Weighted clusters for a compass-type model on a partly bond-decorated hyperhoneycomb lattice, K = (−1, −0.6)

Spins 1/2 with Pauli matrices σ = (X, Y, Z) sit on the infinite hyperhoneycomb lattice with an extra site on each bond of one kind. Its 3D cell has eight sites (A1 to A4, B1 to B4), and B2(1,0,−1) is B2 shifted by (1,0,−1) cells. Each cell's ten bonds form two symmetry classes:
class 1, K₁ = −1: x-bond A1–A2; y-bond A3–A4 (original bonds, making dimers)
class 2, K₂ = −0.6: x-bonds A3–B1, A3–B3, A4–B2(1,0,−1), A4–B4(0,0,−1); y-bonds A1–B1, A1–B3(0,1,0), A2–B2, A2–B4 (making chains)
H = Σ K σᵞᵢσᵞⱼ counts each bond once. Here γ is the bond's own axis. Bound the ground-state energy per site, e.

Bounds are rounded outwards (lower ones down, upper ones up), and a tiny safety margin can shift even round values. Gaps and percentages come from the printed numbers.

Let k₁, k₂ be the means of ⟨σᵞσᵞ⟩ over each class. Then e = −0.25 k₁ − 0.6 k₂. A symmetry that permutes the bonds' axes permutes X, Y and Z with them, by a rotation that includes time reversal if the permutation is odd. A site's half of its bonds splits by axis into anticommuting sums, with norms (0.5, 0.6) at A1 and (0.3, 0.3) at B1. Their squares add, so e ≥ −(1/2)√(0.5² + 0.6²) − (1/2)√(0.3² + 0.3²) ≥ −0.6027.

Any state bounds e from above. These repeat a unit along the given cell vectors, perhaps with commuting or disjoint gates on top, so that interval arithmetic can evaluate them on the infinite lattice.
optimized unit | repeated by | e ≤
eight unentangled spins | (1,0,0) (0,1,0) (0,0,1) | −0.43 + 10⁻⁶
eight spins with 10 commuting gates exp(−iθSᶻSᶻ), one a bond, in local axes | (1,0,0) (0,1,0) (0,0,1) | −0.5103
one 16-site cluster | (1,0,0) (0,2,0) (0,1,−1) | −0.5174
one 16-site cluster joined by three 4-site gates | (1,1,0) (1,0,−1) (1,−1,0) | −0.5189

For Anderson's cluster bound, spread one cell's total couplings, −2 for k₁ and −4.8 for k₂, over the matching terms in a cluster, to make an operator W. Averaged over its symmetry copies, ⟨W⟩ = 8e in the ground state, so e ≥ λ/8 for its lowest eigenvalue λ. The weights can be tuned, and other terms added with weights that cancel over equivalent places, since neither changes that average. These are six of 45 clusters tried with tuned weights, each the best trade-off of bound and simplicity in its size range, except II, picked as a weaker contrast:
I, B1 with its two neighbours and two further sites: B1, A1, A3, A2, A4
II, a class-1 bond with its four neighbours: A1, A2, B1, B2, B4, B3(0,1,0)
III, a class-2 bond with its three neighbours and two further sites: A3, B1, B3, A1, A4, A1(0,−1,0), A2
IV, B1 with its two neighbours and six further sites: B1, A1, A3, B3, B3(0,1,0), A2, A4, A1(0,−1,0), A3(0,1,0)
V, a class-1 bond with its four neighbours and four further sites: A1, A2, B1, B2, B4, B3(0,1,0), A3, A3(0,1,0), A4(0,0,1), A4(−1,0,1)
VI, A1 with its three neighbours and ten further sites: A1, A2, B1, B3(0,1,0), A3, A3(0,1,0), B2, B4, B3, B1(0,1,0), A4, A4(0,1,0), A4(0,0,1), A4(−1,0,1)

The table has certified lower bounds on e, with the number of free weights in brackets. The gap is from a row's best bound to the best trial state's energy, relative to that energy's magnitude, 0.5189.
cluster | sites | bonds by class | equal weights | tuned weights | added pair terms | added four-site terms | gap | seconds
I | 5 | 2+2 | −0.5673 | none free | none free | none free | 9.3% | <0.1
II | 6 | 1+4 | −0.6501 | none free | none free | none free | 25% | 0.1
III | 7 | 2+4 | −0.5683 | −0.5558 (4) | −0.5558 (32) | not run | 7.1% | 0.2
IV | 9 | 2+6 | −0.5669 | −0.5506 (2) | −0.5506 (18) | not run | 6.1% | 0.3
V | 10 | 1+8 | −0.5890 | −0.5435 (1) | −0.5435 (4) | not run | 4.7% | 0.5
VI | 14 | 3+10 | −0.5587 | −0.5388 (5) | −0.5349 (57) | not run | 3.1% | 54
On VI, tuned weights close 50% of the gap from −0.5587 and added pair terms 9.8%. The 5 sites of I beat the 6 of II by 0.0828.

Number the sites of V from 1 to 10. Each row's terms share its weight evenly.
for | terms | equal weight | mean in a ground state of that W | tuned weight
k₁ | 1–2 | −2 | 0.875 | −2
k₂ | 1–3, 1–6, 2–4, 2–5 | −2.4 | 0.289 | −3.3
k₂ | 3–7, 4–10, 5–9, 6–8 | −2.4 | 0.945 | −1.5
Equal weights let k₂ be 0.289 on 1–3 but 0.945 on the equivalent 3–7. Tuning gives these two terms the weights −0.83 and −0.38, and both means become 0.643 in a mixture of the tuned W's lowest states. With these rounded weights, interval Cholesky factorization proves W ≥ −4.3484, so e ≥ −0.5436. The table's −0.5435 comes from a separate certificate, with the weights tuned to seven decimals.

The best lower bound is the table's entry for VI with added pair terms, whose certificate isn't printed. So −0.5349 ≤ e ≤ −0.5189, which is 0.0889 to 0.1049 below the unentangled state's −0.43. Diagonalizing 16 sites with periods (1,1,0) (1,0,−1) (1,−1,0) gives an uncertified −0.5306.
uncertified mean | optimum of cluster VI | best trial state | difference × coefficient in e
k₁ | 0.5923 | 0.5633 | 0.0073
k₂ | 0.6446 | 0.6302 | 0.0086
The last column adds up to 0.0159, which differs from cluster VI's gap of 0.0160 owing to rounding.

Retuning cluster V, without added terms, at other values of K₂ gives these bounds, beside its uncertified means:
K₂ | e ≥ | k₁ | k₂
−1.2 | −0.9449 | 0.49 | 0.68
−1 | −0.8087 | 0.53 | 0.68
−0.8 | −0.6745 | 0.57 | 0.66
−0.4 | −0.4189 | 0.72 | 0.60
−0.2 | −0.3089 | 0.85 | 0.48
0.2 | −0.3089 | 0.85 | −0.48
Used as a trial state at another K₂, the original ground state has energy e + (k₂)(K₂ + 0.6), which can't be below that row's bound. Since e ≤ −0.5189, K₂ = −0.2 gives k₂ ≥ (−0.3089 + 0.5189)/0.4 ≥ 0.525 and K₂ = −1.2 gives k₂ ≤ (−0.9449 + 0.5189)/(−0.6) ≤ 0.710.